Is Seidl's plan optimal for three electrons with a softened Coulomb repulsion?

On a continuous line, the unit cells from x = 0 to 7 have constant densities ρ = A 0.1, B 0.3, C 0.7, D 0.85, E 0.65, F 0.3, G 0.1. Pairs at distance d repel with w = 1/√(d² + 4). V is the least mean repulsion of any plan, a joint distribution of the 3 positions with density ρ.

Bounds on V are rounded outwards (lower ones down, upper ones up), and percentages come from the printed numbers. Numbers after “at least” are rounded down, and those after “within” up, as is the constant κ.

With ∫xρ = 10.45 and ∫x²ρ = 42.20, the mean d² of a pair is at most (42.20 − 109.2/3) = 5.80, which would need a fixed centre of mass. As w is falling and convex in d², V ≥ 0.958.

The running totals of ρ are 0.1, 0.4, 1.1, 1.95, 2.6, 2.9, 3. Seidl's plan puts particles where they reach t, t + 1 and t + 2, for t uniform in (0, 1), moving linearly through
t | positions | repulsion, at the unrounded positions
0 | 0, 2.86, 4.08 | 0.934
0.1 | 1, 3, 4.23 | 1.043
0.4 | 2, 3.35, 4.69 | 1.128
0.6 | 2.29, 3.59, 5 | 1.124
0.9 | 2.71, 3.94, 6 | 1.035
0.95 | 2.79, 4, 6.5 | 0.977
1 | 2.86, 4.08, 7 | 0.927
Integrating over t gives V ≤ 1.070248. The plan would be optimal if w were convex in d, but w is concave below d ≈ 1.41. The tangent at d = 2.55 stays under w down to 0, and using it on that stretch makes w convex and gives V ≥ 1.044200. The two differ because neighbours come within 1.22.

A plan on cell centres becomes a continuous one, with the same distances, when all particles slide together across their cells. This one gives V ≤ 1.080:
probability | cells | d | repulsion, rounded
0.1 | ADE | 3, 4, 1 | 0.277 + 0.224 + 0.447 = 0.948
0.3 | BDE | 2, 3, 1 | 0.354 + 0.277 + 0.447 = 1.078
0.1 | CCE | 0, 2, 2 | 0.500 + 0.354 + 0.354 = 1.208
0.05 | CDE | 1, 2, 1 | 0.447 + 0.354 + 0.447 = 1.248
0.3 | CDF | 1, 3, 2 | 0.447 + 0.277 + 0.354 = 1.078
0.1 | CDG | 1, 4, 3 | 0.447 + 0.224 + 0.277 = 0.948
0.05 | CEE | 2, 2, 0 | 0.354 + 0.354 + 0.500 = 1.208

For a lower bound, take any plan and round each coordinate up or down at random, independently and without bias, to a mesh of spacing h. That adds a variance of h²/6 on average, so if w″ ≤ κ the repulsion rises by at most κh²/6 for each pair, or κh²/2 in all. Here w″ peaks at d² = 6, and κ = 0.0253 suffices. Whatever the plan, each cell's weight goes equally to its ends, giving node occupations m. So for any potential u on the nodes, the rounded plan costs at least the mesh bound, Σmu + min(repulsion − Σu), minimized over all their configurations. For h = 1, with an optimal u rounded:
x = 0, 1, 2, 3, 4, 5, 6, 7: m = 0.05, 0.2, 0.5, 0.775, 0.75, 0.475, 0.2, 0.05; u = 0, 0.109, 0.262, 0.391, 0.391, 0.262, 0.109, 0
Rounded down, Σmu is 0.8953 and the minimum is 0.1631, with particles at 2, 4 and 4.

Finer meshes, with upper bounds from sliding plans across cells of side h (the best of which stands for V in gap/V), give
h | nodes | mesh bound | κh²/2, rounded up | V ≥ | V ≤ | gap/V | time
1 | 8 | 1.058 | 0.013 | 1.045 | 1.080 | 3.3% | 0.01 s
1/2 | 15 | 1.0639 | 0.0032 | 1.0607 | 1.0711 | 0.98% | 0.01 s
1/4 | 29 | 1.06594 | 0.00080 | 1.06514 | 1.06766 | 0.24% | 0.02 s
1/8 | 57 | 1.06644 | 0.00020 | 1.06624 | 1.06689 | 0.061% | 0.06 s
1/16 | 113 | 1.066579 | 0.000050 | 1.066529 | 1.066687 | 0.015% | 0.3 s
1/32 | 225 | 1.066611 | 0.000013 | 1.066598 | 1.066640 | 0.0039% | 1 s

In the finest mesh plan, particles can coincide, and the centre of mass has variance 0.21, against 0.32 in Seidl's. A particle's mean distance to its nearest neighbour, by its cell, is (uncertified)
cell | A | B | C | D | E | F | G
Seidl's plan | 2.43 | 1.68 | 1.27 | 1.28 | 1.30 | 1.74 | 2.50
mesh plan | 2.62 | 2.13 | 0.89 | 1.09 | 0.98 | 2.18 | 2.68

The best of these bounds are 1.066598 ≤ V ≤ 1.066640, so Seidl's plan is too high by at least 0.33%. Changing the range in w = 1/√(d² + s), and taking the better of the mesh h = 1/16 and the bounds from Seidl's plan:
s | V ≥ | V ≤ | Seidl's plan | which is
0.25 | 1.6145 | 1.6146 | 1.6146 | optimal, as the tangent at d = 0.64 leaves w unchanged at all its distances
1 | 1.429034 | 1.429134 | 1.429134 | within 0.0070%, but not proved optimal
9 | 0.81820 | 0.81828 | 0.82631 | too high by at least 0.98%
36 | 0.467765 | 0.467782 | 0.470834 | too high by at least 0.65%